Random isotopes in a harmonic simple cubic lattice: the zero-point energy

Atoms of mass 1 on the infinite simple cubic lattice have one displacement x each. A site has 6 neighbours. A bond costs ½K(x_i − x_j)², with K = 1. Independently, with probability 1/3, each atom has its mass multiplied by 2.
Bound the quantum ground-state energy per atom, e, with ħ = 1.

Bounds and ranges, including those in percent, are rounded outwards (lower ends down, upper ends up). Gaps and other percentages come from the printed bounds.

Let ξ = 1 or 1/2 be the factor on an atom's inverse mass, so that ξ_k = ⟨ξᵏ⟩ = 5/6, 3/4, 17/24, 11/16, 65/96. With D the force-constant matrix in mass-weighted coordinates, e = ½ tr √D per atom. This is 1.193764 to 1.193809 if every ξ = 1, and 0.844119 to 0.844151 if every ξ = 1/2. It is jointly concave in the ξ's and, as a trace norm, jointly convex in their square roots. By Jensen's inequality, the uniform crystal with ξ = 5/6 gives e ≤ 1.08980, and that with ξ = 0.8142 ≤ ⟨√ξ⟩² gives e ≥ 1.07717. The latter is also the energy of two pure domains, up to rounding, and in that form e ≥ 2/3 × 1.193764 + 1/3 × 0.844119 ≥ 1.07721.

At most μ₀ = 1 mode per atom can have ω > 0. The moments μ_k = tr Dᵏ per atom are sums over closed walks on the atoms. Staying has the weight 6/m, and stepping along a bond −K/m. Using one atom j times brings a factor ξ_j:
μ₁ = 6ξ₁ = 5
μ₂ = 36ξ₂ + 6ξ₁² = 187/6
μ₃ = 216ξ₃ + 108ξ₁ξ₂ = 441/2
μ₄ = 1296ξ₄ + 864ξ₁ξ₃ + 438ξ₂² + 60ξ₁²ξ₂ + 24ξ₁⁴ = 365083/216
μ₅ = 7776ξ₅ + 6480ξ₁ξ₄ + 6660ξ₂ξ₃ + 900ξ₁²ξ₃ + 900ξ₁ξ₂² + 720ξ₁³ξ₂ = 328625/24

Now 2e sums ω over the modes, and μ_k sums ω²ᵏ. By Hölder's inequality, e ≤ ½√(μ₀μ₁) ≤ 1.1181 and e ≥ ½√(μ₁³/μ₂) ≥ 1.0013. Polynomials that are nonnegative for ω ≥ 0 and have no odd power beyond ω, summed over the modes, do better:
(ω − 2)²(ω − 2.5)²(ω² + 9ω + 25.25) = ω⁶ − 25.5ω⁴ + 383.8125ω² − 911.25ω + 631.25 ≥ 0, so 1822.5e ≤ 631.25μ₀ + 383.8125μ₁ − 25.5μ₂ + μ₃, or e ≤ 1.0843.
ω(ω − 2)²(ω − 3)²(31ω³ + 310ω² + 1111ω + 1500) = 31ω⁸ − 842ω⁶ + 8623ω⁴ − 50004ω² + 54000ω ≥ 0, so 108000e ≥ 50004μ₁ − 8623μ₂ + 842μ₃ − 31μ₄, or e ≥ 1.0605.

Such polynomials with n double roots need the moments up to μ_2n, and the best roots are Gauss nodes. The moments are exact, from an expansion in the fluctuations of ξ with the listed number of terms.
n | μ_2n/μ_(2n−1) | terms | e ≥ | e ≤ | gap/upper bound | seconds from n − 1 to n
2 | 7.67 | 260 | 1.0615 | 1.0825 | 1.9% | 0.003
3 | 8.44 | 2196 | 1.0727 | 1.0791 | 0.59% | 0.007
4 | 8.94 | 17372 | 1.07556 | 1.07818 | 0.24% | 0.04
5 | 9.30 | 133252 | 1.07662 | 1.07789 | 0.12% | 0.3
6 | 9.56 | 1009256 | 1.07709 | 1.07777 | 0.063% | 3
The moments haven't caught up with the lower bound from uniform crystals, and 1.07721 ≤ e ≤ 1.07777.

The random mixture lies at most 0.052% above two pure domains. At other probabilities, with n = 5 or the domains for the lower bound:
probability | μ₁ | μ₂ | e ≥ | e ≤ | excess over domains
0.1 | 5.7 | 38.715 | 1.15879 (domains) | 1.15921 | at most 0.036%
0.25 | 5.25 | 33.84375 | 1.10635 (domains) | 1.10696 | at most 0.055%
0.5 | 4.5 | 25.875 | 1.01894 (domains) | 1.01967 | at most 0.072%
0.75 | 3.75 | 18.09375 | 0.93153 (domains) | 0.93214 | at most 0.066%
0.9 | 3.3 | 13.515 | 0.87908 (domains) | 0.87950 | at most 0.048%